Ranking five arrangements of Be₂Li⁹⁺ at R = 0.5 bohr

Two electrons move in the continuum around fixed charges Z = 4, 4 and 3. In atomic units Ĥ is the sum of h = −∇²/2 − ΣZ/r for each electron and the Coulomb energies among the electrons and among the centres. With R = 0.5, the shapes are:
(a) Be(1), Li and Be(2) lie on a line in that order, with spacing R (D∞h)
(b) Be(1), Be(2) and Li lie on a line in that order, with spacing R (C∞v)
(c) Be(1) and Be(2) are each a distance R from Li, at an angle of 90° (C2v, in the yz plane)
(d) Be(1) and Be(2) are each a distance R from Li, at an angle of 120° (C2v, in the yz plane)
(e) Be(1), Be(2) and Li form an equilateral triangle of side R (C2v, in the yz plane)
How are their lowest singlets and triplets ordered?

Bounds are rounded outwards (lower ones down, upper ones up). Widths come from the printed bounds.

Each shape's own Coulomb energy, and certified bounds on its lowest one-electron levels, are:

shape | centres' energy | lower bounds on the levels of h
(a) | 2·12/0.5 + 16/1 = 64 | 1σg −20.730, 1σu −16.768, 2σg −10.664
(b) | 12/0.5 + 16/0.5 + 12/1 = 68 | 1σ −22.371, 2σ −16.207, 3σ −10.877
(c) | 2·12/0.5 + 16/0.707 ≈ 70.63 | 1a₁ −22.448, 1b₂ −16.649, 2a₁ −12.991
(d) | 2·12/0.5 + 16/0.866 ≈ 66.48 | 1a₁ −21.391, 1b₂ −16.783, 2a₁ −11.908
(e) | 2·12/0.5 + 16/0.5 = 80 | 1a₁ −24.598, 1b₂ −15.969, 2a₁ −14.393

The electrons' repulsion is positive, so filling those levels gives a lower bound, called bare. Bazley's bound restores part of the repulsion, by the Cauchy–Schwarz inequality 1/r₁₂ ≥ (Q r₁₂ Q)⁻¹ on a set Q of orbital pairs. Correlated Gaussians give the upper bound. If that lies below Bazley's bound ρ on the next level of the same symmetry (or a later one, if several are treated together), their residual, weighted by the inverse kinetic energy, gives a third lower bound (Temple and Lehmann). The lowest singlet has no node and so is totally symmetric, while for other spins the lower bounds are taken over every symmetry and Gaussians are tried in the likeliest. The leading configurations' weights are uncertified. Energies below include the centres' own, unrounded. Each enclosure's width is divided by the difference between the table's highest and lowest upper bounds, and braces group overlapping enclosures.

singlet | lowest found | bare | Bazley | best enclosure | width
(a) | ¹Σg⁺ (1σg)² 99% | 22.540 | 24.597 | [24.7056539, 24.7056762] | 0.00026%
(b) | ¹Σ⁺ (1σ)² 99% | 23.258 | 25.648 | [25.813015, 25.813127] | 0.0013%
(c) | ¹A₁ (1a₁)² 99% | 25.731 | 27.959 | [28.0882769, 28.0883128] | 0.00041%
(d) | ¹A₁ (1a₁)² 99% | 23.693 | 25.808 | [25.9313979, 25.9314308] | 0.00038%
(e) | ¹A₁ (1a₁)² over 99% | 30.804 | 33.287 | [33.4433465, 33.4433731] | 0.00030%

So (a) < (b) < (d) < (c) < (e), with (a) the lowest of these by at least 1.1073388. Of 10 comparisons with the upper bounds, the bare bounds settle 5, Bazley's 9 and the best 10. Without the centres' energy the order is (e) < (c) < (b) < (d) < (a).

triplet | lowest found | bare | Bazley | best enclosure | width
(a) | ³Σu⁺ 1σg 1σu over 99% | 26.502 | 27.804 | [27.8193609, 27.8193728] | 0.000089%
(b) | ³Σ⁺ 1σ 2σ over 99% | 29.422 | 30.899 | [30.936137, 30.936357] | 0.0017%
(c) | ³B₂ 1a₁ 1b₂ over 99% | 31.530 | 33.016 | [33.0483102, 33.0483455] | 0.00026%
(d) | ³B₂ 1a₁ 1b₂ over 99% | 28.301 | 29.677 | [29.7022214, 29.7022498] | 0.00021%
(e) | ³B₂ 1a₁ 1b₂ over 99% | 39.433 | 41.100 | [41.1402981, 41.1403799] | 0.00061%

So (a) < (d) < (b) < (c) < (e), with (a) the lowest of these by at least 1.8828486. Of 10 comparisons with the upper bounds, the bare bounds settle 9, Bazley's 10 and the best 10. Without the centres' energy the order is (e) < (c) < (b) < (d) < (a).